A strict-correlation bound on the ground state of three electrons hopping on 9 sites of a body-centred cubic lattice

A finite lattice model has three spin-polarized electrons, at most one per site. With coordinates in units of 1/√3, the sites are A (1,2,0), B (3,2,0), C (0,1,1), D (2,1,1), E (2,3,1), F (3,0,2), G (1,2,2), H (3,2,2), J (3,4,2). The screened pair energy 200 exp(−r/2)/r is rounded to w = 121, 97, 54, 40, 37, 27, 23 at squared distances r² = 1, 4/3, 8/3, 11/3, 4, 16/3, 19/3. A trap 6r² around D gives the rounded site energies v = A 6, B 6, C 8, D 0, E 8, F 6, G 6, H 6, J 22. With n_i counting the particles on site i, the Hamiltonian is Ĥ = T + Σ v_i n_i + W, where W is the total repulsion and T hops with amplitude −t = −20 along the bonds AC, AD, AE, BD, BE, CG, DF, DG, DH, EG, EH, EJ. E₀ is its lowest eigenvalue.

Bounds are rounded outwards (lower ones down, upper ones up). Gaps come from the printed numbers.

The pair energies are
   B   C   D   E   F   G   H   J
A 97 121 121 121  37  97  54  37
B     40 121 121  54  54  97  54
C         97  54  40 121  40  23
D             97 121 121 121  40
E                 40 121 121 121
F                     54  97  27
G                         97  54
H                             97

Upper bounds. Without hopping, the best configuration (list of occupied sites) is CFJ, with repulsion 40 + 23 + 27 = 90 and site energy 36, so E₀ ≤ 126. A trial vector from diagonalizing 84 states gives E₀ ≤ 84.82, with ⟨n⟩ = A 0.25, B 0.05, C 0.64, D 0.09, E 0.20, F 0.91, G 0.09, H 0.02, J 0.76 (rounding makes them total 3.01). Gaps are relative to the 41.18 that hopping gains.

Lower bounds. For any potential u, Ĥ = (T + Σ (v_i + u_i) n_i) + (W − Σ u_i n_i). The first part describes free fermions, and is at least the sum of its lowest filled levels, which are rounded down here. The second is classical, and is at least its minimum over the 84 configurations.
1. Take u = 0. The filled levels sum to −57.93 − 14.22 − 11.00 = −83.15. The classical minimum is 90, at CFJ. So E₀ ≥ 6.85 (gap 189%).
2. Take u = −v, which leaves bare hopping. The filled levels sum to −63.25 − 20.00 − 20.00 = −103.25. The classical minimum is 90 + 36 = 126, at CFJ. So E₀ ≥ 22.75 (gap 151%).
3. Take the mean field of the trial occupations, Σ_{j≠i} w_ij ⟨n_j⟩, rounded and shifted: u = (105, 98, 33, 188, 137, 0, 148, 166, 2). The filled levels sum to 3.62 + 20.15 + 31.66 = 55.43. The classical minimum is 248 − 419 = −171, at AGH. So E₀ ≥ −115.57 (gap 487%).
4. Maximize over u, which is Kohn–Sham theory with the strictly correlated functional, and round: u = (24, 33, 13, 82, 44, 12, 52, 66, 0). The filled levels sum to −16.06 + 10.63 + 12.19 = 6.76. The classical minimum is 101 − 36 = 65, at AFJ (tied with BCH, BFG, CDJ, CEF and CFJ). So E₀ ≥ 71.76 (gap 32%).

Before u is rounded, mixtures of the free ground states and of the classical minima share one density, A 0.31, B 0.15, C 0.58, D 0.15, E 0.32, F 0.80, G 0.11, H 0.04, J 0.53 (uncertified; rounding makes them total 2.99). The determinant of the filled levels is itself a trial state, with energy at most 97.0. The gap of 13.06 has two sources: the trial vector lies 6.33 above step 4's sum of levels and 6.73 above its classical minimum. Eight of the vector's likeliest configurations are
configuration | repulsion W | Σu | W − Σu above its minimum | probability
CFJ | 40 + 23 + 27 = 90 | 25 | 0 | 0.385
AFJ | 37 + 37 + 27 = 101 | 36 | 0 | 0.200
CEF | 54 + 40 + 40 = 134 | 69 | 0 | 0.140
FGJ | 54 + 27 + 54 = 135 | 64 | 6 | 0.060
CDJ | 97 + 23 + 40 = 160 | 95 | 0 | 0.045
BCF | 40 + 54 + 40 = 134 | 58 | 11 | 0.027
AEF | 121 + 37 + 40 = 198 | 80 | 53 | 0.023
DFJ | 121 + 40 + 27 = 188 | 94 | 29 | 0.016

Changing the hopping, with u optimized anew and each gap relative to that hopping's gain:
t | E₀ ≥, with u = 0 | E₀ ≥, best u | E₀ ≤ | gap
2 | 95.9 | 125.2748 | 125.2911 | 2.3%
8 | 67.4 | 115.18 | 117.07 | 21%
20 | 6.8 | 71.76 | 84.82 | 32%
80 | −301.7 | −212.36 | −183.52 | 9.3%
200 | −920.9 | −821.16 | −790.10 | 3.4%